Bosons with three-body repulsion on the square tube at filling 1

Each site of the infinite square tube (four legs, joined by a ring of rungs at every step) holds any number of bosons, n = b†b. A site has 2 leg bonds and 2 rung bonds.
H = −Σ_leg K_ij − 3 Σ_rung K_ij + Σ u_i, with K_ij = b_i†b_j + h.c. and u = (16/3)n(n − 1)(n − 2).
Bound e, the lowest energy per site at mean density ⟨n⟩ = 1.

Bounds and percentage ranges are rounded outwards (lower ends down, upper ends up). Gaps and other percentages come from the printed numbers.

Anderson's bound writes H as a sum of overlapping cluster Hamiltonians h, each at least its lowest level. A chemical potential handles the density: replacing u by v = u + 4n shifts e by 4. Each h conserves N = Σ n, so small N can be diagonalized (levels at or near the minimum are rounded down, to certified floors). For the tail of large N, h is bounded by a sum of one-site floors, since ±K_ij ≤ n_i + n_j.
A leg bond has h = −K₁₂ + (1/8)(v₁ + v₂). On |1, 1⟩, |2, 0⟩ (symmetrized) it is [1, −2; −2, 1]. For N = 0…4 the lowest levels are 0, −0.5, −1.0001, −0.964, −0.057. For whole n the floor is (2/3)n³ − 2n² + (5/6)n ≥ 3n − 7 on each end, so h ≥ 3N − 14, which is at least 1 from N = 5 on.
A rung bond has 3 times the h of a leg bond.
So e ≥ −4 − 1.0001 − 3.0003 ≥ −8.001.

For the star of bonds around a site, let h be 0.55u + 2.48n at the centre, plus the mean of 0.11u + 0.68n − K over its 2 leg neighbours, plus the mean of 0.34u + 2n − 3K over its 2 rung neighbours. For N = 0…8 the lowest levels are 0, −0.683, −1.366, −1.772, −1.957, −1.9776, −1.837, −1.492, −0.842, and none is below 0.281 from there to N = 12. For whole n the floor is (44/15)n³ − 8.8n² + (326/75)n ≥ 5n − 13.04 on the centre, (22/75)n³ − 0.88n² + (32/75)n ≥ 5n − 13.72 on each of 2 tips and (68/75)n³ − 2.72n² + (197/150)n ≥ 5n − 11.06 on each of 2 tips, so h ≥ 5N − 62.6, which is at least 2.4 from N = 13 on. The stars add up to H with u replaced by u + 5.16n, so e ≥ −5.16 − 1.9776 ≥ −7.138.

Trial states bound e from above. The best Gutzwiller product of one-site states that was found has probabilities P(0), P(1), … ≈ 0.279, 0.458, 0.248, 0.015, <0.001, … with |⟨b⟩| = 0.94. From its unrounded amplitudes, on-site energy 0.513 and hopping −7.124 give e ≤ −6.611. Products of clusters of 2 sites, holding 1/2 of the rung bonds, give −6.682. Matrix-product states of bond dimension 2, 4, 8 and 12 give −6.794, −6.840, −6.852 and −6.853.

In the table, a cluster's bonds first have equal weights within a class, each with its share of its ends. Then each u, n and bond gets its own weight. The chemical potential is optimized for every entry. Sectors up to the listed N are certified one by one, on symmetric states, which hold the lowest level by Perron–Frobenius. Gaps from the reweighted bounds to −6.853 are relative to T = 7.27, the size of the hopping energy in the matrix-product state.
clusters | sites | N ≤ | states in the largest sector | e ≥ (equal) | e ≥ (reweighted) | gap | seconds
bonds | 2, 2 | 24 | 13 | −8.001 | −8.001 | 16% | 0.2
4-rings | 4, 4 | 10 | 76 | −7.269 | −7.269 | 5.7% | 0.1
stars | 5 | 13 | 756 | −7.141 | −7.138 | 3.9% | 0.6
two 4-rings on one bond | 6, 6, 6 | 15 | 7752 | −7.125 | −7.065 | 2.9% | 6
sections 2 sites long | 8 | 19 | 42757 | −6.985 | −6.985 | 1.8% | 11

At the optimum the 8-site cluster has N = 8, and P(n) ≈ 0.266, 0.479, 0.243, 0.012, <0.001, …, against 0.270, 0.472, 0.245, 0.013, <0.001, … in the matrix-product state. Thus −6.985 ≤ e ≤ −6.853, and the Gutzwiller bound is too high by 3.3% to 5.2% of T.

With the hopping scaled by s, using reweighted stars:
s | e ≥ | Gutzwiller e ≤ | its largest |⟨b⟩|
1/4 | −1.694 | −1.520 | 0.89
1/2 | −3.463 | −3.147 | 0.91
3/4 | −5.283 | −4.851 | 0.93
5/4 | −9.019 | −8.409 | 0.95
3/2 | −10.919 | −10.238 | 0.96
2 | −14.759 | −13.956 | 0.97
As e is concave in s, the true hopping energy at s = 1 is at least (−14.759 + 6.853)/1 = −7.906 and at most (−6.853 + 1.694)/0.75 < −6.878.